The order of the low levels of H₆⁴⁺ (regular octahedron, R = 1.25 bohr)

Two electrons move in the continuum around fixed nuclei: H(1) and H(2) are the poles of a regular octahedron with every edge R, and H(3), H(4), H(5) and H(6) go round its equator, where R = 1.25. In atomic units Ĥ = h₁ + h₂ + 1/r₁₂, with h = −∇²/2 − 1/r_H(1) − 1/r_H(2) − 1/r_H(3) − 1/r_H(4) − 1/r_H(5) − 1/r_H(6). Energies omit the nuclear repulsion, 12·1/1.25 + 3·1/1.768 ≈ 11.297. The point group is Oh, with H(1) at (0, 0.88, 0) and the others placed by symmetry. Levels are numbered 1¹A₁g, 2¹A₁g, … in each sector. How much of their order can be proved?

Bounds are rounded outwards (lower ones down, upper ones up). Gaps come from the printed numbers.

The states of h below −0.89 are counted by the eigenvalues above 1 of its Birman–Schwinger kernel. Expanding that in 1710 Sturmians, with a bound on the rest, shows that eigenvalue number 30 is at most 0.925, so there are only 29: 3×a₁g + 4×t₁u + 2×eg + 2×t₂g + t₂u + a₂u. Gaussian orbitals |i⟩ approximate those, and a₁g + eg + t₂g more allow for correlation. Bounds on their residuals prove h ≥ Σ eᵢ|i⟩⟨i| − 0.89(1 − P), where P projects on all 35. These are the main ones used below, with their radius about the centre of charge and their e:

orbital | √⟨r²⟩ | e
1a₁g | 0.970 | −4.872
1t₁u | 1.33 | −3.296
2a₁g | 2.15 | −2.196
1eg | 1.81 | −2.085
1t₂g | 2.1 | −1.850
2t₁u | 2.8 | −1.598
3a₁g | 3.9 | −1.223

Without repulsion a configuration has its bare energy, the sum of its e. A state with an electron outside P is only known to lie above −4.872 − 0.89 = −5.762, a ceiling on every bound from these orbitals. Bazley's projection restores part of the repulsion: by Cauchy–Schwarz, 1/r₁₂ is at least the operator that is (Q r₁₂ Q)⁻¹ on a set Q of configurations and 0 elsewhere, so that replacement lowers every level. Here Q holds all 1225 products, and the true Ĥ in the same space gives upper bounds (56 s). Each gap is relative to the level's distance below the one-electron ion at −4.871.

level | leading configuration (uncertified) | its bare energy | lower | upper | gap
1¹A₁g | (1a₁g)² 98% | −4.872 − 4.872 = −9.744 | −8.848 | −8.795 | 1.4%
1³T₁u | 1a₁g 1t₁u 99% | −4.872 − 3.296 = −8.168 | −7.545 | −7.523 | 0.83%
1¹T₁u | 1a₁g 1t₁u 96% | −4.872 − 3.296 = −8.168 | −7.332 | −7.252 | 3.4%
1³A₁g | 1a₁g 2a₁g 98% | −4.872 − 2.196 = −7.068 | −6.584 | −6.570 | 0.82%
2¹A₁g | 1a₁g 2a₁g 93% | −4.872 − 2.196 = −7.068 | −6.515 | −6.472 | 2.7%
1¹Eg | 1a₁g 1eg 86% | −4.872 − 2.085 = −6.957 | −6.408 | −6.384 | 1.6%
1³Eg | 1a₁g 1eg 97% | −4.872 − 2.085 = −6.957 | −6.405 | −6.378 | 1.8%
1¹T₂g | 1a₁g 1t₂g 84% | −4.872 − 1.850 = −6.722 | −6.244 | −6.228 | 1.2%
1³T₂g | 1a₁g 1t₂g 96% | −4.872 − 1.850 = −6.722 | −6.229 | −6.210 | 1.4%
2³T₁u | 1a₁g 2t₁u 96% | −4.872 − 1.598 = −6.470 | −6.089 | −6.065 | 2.0%
2¹T₁u | 1a₁g 2t₁u 91% | −4.872 − 1.598 = −6.470 | −6.069 | −6.022 | 4.1%
1³T₁g | (1t₁u)² 99% | −3.296 − 3.296 = −6.592 | −5.988 | −5.962 | 2.4%
2¹T₂g | (1t₁u)² 78% | −3.296 − 3.296 = −6.592 | −5.930 | −5.883 | 4.6%
2¹Eg | (1t₁u)² 68% | −3.296 − 3.296 = −6.592 | −5.901 | −5.854 | 4.8%
3¹A₁g | (1t₁u)² 75% | −3.296 − 3.296 = −6.592 | −5.852 | −5.771 | 9.0%
2³A₁g | 1a₁g 3a₁g 97% | −4.872 − 1.223 = −6.095 | −5.792 | −5.766 | 2.9%

The same calculation puts every other level at −5.762 or above, so exactly 3·1 + 2·2 + 6·3 + 1·6 + 4·9 = 67 states lie lower, counting each level's spin and spatial degeneracy. The proved order is 1¹A₁g < 1³T₁u < 1¹T₁u < 1³A₁g < 2¹A₁g < {1¹Eg, 1³Eg} < {1¹T₂g, 1³T₂g} < {2³T₁u, 2¹T₁u} < 1³T₁g < {2¹T₂g, 2¹Eg} < {3¹A₁g, 2³A₁g}, with overlapping enclosures in braces. Repulsion puts 2¹T₁u below 3¹A₁g, although 1a₁g 2t₁u starts 0.122 above (1t₁u)².

Separate Temple–Lehmann bounds with correlated Gaussians narrow 1¹A₁g to [−8.8026743, −8.8026218], 1³T₁u to [−7.526035, −7.525932], 1¹T₁u to [−7.267454, −7.267237] and 2¹A₁g to [−6.4821, −6.4802].

Where one configuration makes up at least half of both a triplet and a singlet of the same symmetry, the best of these enclosures test Hund's rule. The means are those of the pure configuration in each spin:

configuration | levels | ⟨r₁₂⟩ | ⟨1/r₁₂⟩ | singlet − triplet | lower level
1a₁g 1t₁u | 1³T₁u, 1¹T₁u | 1.73, 1.32 | 0.661, 0.986 | [0.258478, 0.258798] | triplet
1a₁g 2a₁g | 1³A₁g, 2¹A₁g | 2.22, 2.15 | 0.520, 0.651 | [0.0879, 0.1038] | triplet
1a₁g 1eg | 1³Eg, 1¹Eg | 1.93, 1.89 | 0.604, 0.687 | [−0.030, 0.021] | undecided
1a₁g 1t₂g | 1³T₂g, 1¹T₂g | 2.16, 2.14 | 0.539, 0.585 | [−0.034, 0.001] | undecided
1a₁g 2t₁u | 2³T₁u, 2¹T₁u | 2.83, 2.81 | 0.420, 0.469 | [−0.004, 0.067] | undecided